Two protons and four neutrons in the 0d5/2 shell with a delta force: bounds on the lowest I = 3, T = 1 level

Two protons and four neutrons occupy one j = 5/2 orbit, a finite basis of 12 states, as in the simplest model of ²²Ne on a ¹⁶O core. In MeV,
H = −2 n₀ − 2.17 n₁ − 0.46 n₂ − 1.22 n₃ − 0.19 n₄ − 1.9 n₅,
where n_J counts the pairs of angular momentum J = 0, …, 5 (isospin 1 for even J, 0 for odd). The pair energies are those of an attractive contact force whose spin-triplet strength is 2 times its singlet strength, scaled and rounded. Bound E, the lowest of the three levels with total spin I = 3 and isospin T = 1.

Bounds are rounded outwards (lower ones down, upper ones up), and the certificate's collected terms down. Gaps and percentages come from the printed numbers.

⟨H⟩ depends only on the mean n_J ≥ 0, so minimizing it under any conditions that every state obeys bounds E from below. There are 6·5/2 = 15 pairs, so E ≥ 15·(−2.17) = −32.55. Written as a sum over pairs, T² fixes Y = n₀ + n₂ + n₄ at T(T + 1)/2 + 3·6·4/8 = 10. Likewise I² fixes X = 2 n₁ + 6 n₂ + 12 n₃ + 20 n₄ + 30 n₅ at I(I + 1) + 6·4·j(j + 1) = 12 + 210 = 222. These sum rules give −22.99, at n₀ = 32/5, n₄ = 18/5 and n₅ = 5.

The square of the rank-k multipole operator (k = 2, …, 5) can't be negative. Recoupled into pairs, it is G_k = 6 + 2 Σ R_k(J) n_J ≥ 0, with R_k(J) = −6(−1)^J{5/2 5/2 J; 5/2 5/2 k} (a 6j symbol). The isovector one (k ≥ 1) is G′_k = 18 + 2 (Σ_(J even) − 3 Σ_(J odd)) R_k(J) n_J ≥ 0. The SO(5) quasi-spin Casimir gives n₀ = [(6 − v)(12 − v)/4 + t(t + 1) − 2]/6 at seniority v and reduced isospin t. State counting allows (v, t) = (4, 1) and (4, 0), with n₀ = 2/3 and 1/3, so 1/3 ≤ n₀ ≤ 2/3.

Of these 11 inequalities the minimum violates five. Each step imposes the violated one that raises the bound most. Only the closest runners-up are named, and bounds come from the unrounded minima.
1. Imposing n₀ ≤ 2/3 gives E ≥ −14.82, at n₀ = 2/3, n₂ = 172/21, n₄ = 8/7 and n₅ = 5. In its place, G₅ (which was −6.9) would give −19.20, G₃ (which was −8.9) would give −19.45 and G′₁ (which was −15) would give −20.30.
2. G′₁ = 18 − (70 n₀ − 186 n₁ + 46 n₂ − 66 n₃ − 10 n₄ + 150 n₅)/35 is −15.2 there. Imposing G′₁ ≥ 0 gives E ≥ −14.50, at n₀ = 2/3, n₁ = 19/16, n₂ ≈ 5.815, n₄ = 197/56 and n₅ = 61/16. In its place, G₄ (which was −1.0) would give −14.55 and G₅ (which was −1.2) would give −14.70.
Now all 11 hold. For a certificate, subtract the conditions with rounded multipliers, collect terms, and give all 15 pairs the lowest coefficient:
H ≥ H − 1.424 (2/3 − n₀) − 0.02109 G′₁ − 1.782 (Y − 10) − 0.01688 (X − 222)
≥ 20.2384 − 2.3159 n₀ − 2.3159 n₁ − 2.3156 n₂ − 1.4624 n₃ − 2.3157 n₄ − 2.3161 n₅
≥ 20.2384 − 15·2.3161 ≥ −14.51. The unrounded certificate, which isn't printed, proves the stronger −14.50.
Leaving out one group at a time, the linear program falls to −17.08 without seniority and to −14.55 without the G′_k, and can spare the even-rank G_k or the odd-rank G_k.

Trial states in this sector bound E from above. One of greatest G₂, with n_J ≈ 0.67, 1.03, 4.45, 1.31, 4.88, 2.66, gives E ≤ −13.19. The best I = 3, T = 1 vector in 18 determinants (30 ms), with n_J ≈ 0.67, 1.19, 4.21, 1.24, 5.12, 2.57, gives E ≤ −13.22. The best vector's excess of 1.29 MeV over −14.51 comes from the certificate's terms (multiplier times value in the unrounded state), led by 0.8537·1.24 for n₃ (82%) and 0.02109·10.2 for G′₁ (17%). The other 1% is rounding and smaller terms.

For O of the form a†a†a† (T1) or a†a†a (T2), the three-body terms of O†O + OO† ≥ 0 cancel, which leaves 25 matrix conditions on the n_J, of size ≤ 6. Step 2 violates ten, above all T2 at rank 7/2 and isospin 1/2. That one implies 9 n₀ + 150 n₁ − 45 n₂ + 203 n₃ + 25 n₄ − 60 n₅ ≥ 0, where step 2 has −218, and this cut alone gives −14.33. With all 25, a minimum (uncertified) has n_J ≈ 0.67, 1.02, 5.10, 0.81, 4.23, 3.17.
conditions | E ≥ | gap | time
sum rules | −22.99 | 493% | <1 ms
linear program | −14.50 | 65% | 1 ms
+ T1 | −13.74 | 26% | 20 ms
+ T2 | −13.72 | 25% | 40 ms
Gaps to the upper bound are shares of the 1.98 MeV spread of the pair energies. So −13.72 ≤ E ≤ −13.22 MeV, with the lower bound from the T2 row, whose own certificate isn't printed.

Adding ⟨H⟩ ≤ −13.22 and extremizing each n_J encloses its mean in the true lowest state.
J | linear program | + T1, T2
0 | 0.33 to 0.67 | 0.46 to 0.67
1 | 0.22 to 2.58 | 0.53 to 1.79
2 | 2.36 to 6.30 | 3.27 to 5.46
3 | 0.00 to 1.50 | 0.75 to 1.42
4 | 3.37 to 7.04 | 3.95 to 6.07
5 | 1.74 to 3.82 | 2.15 to 3.17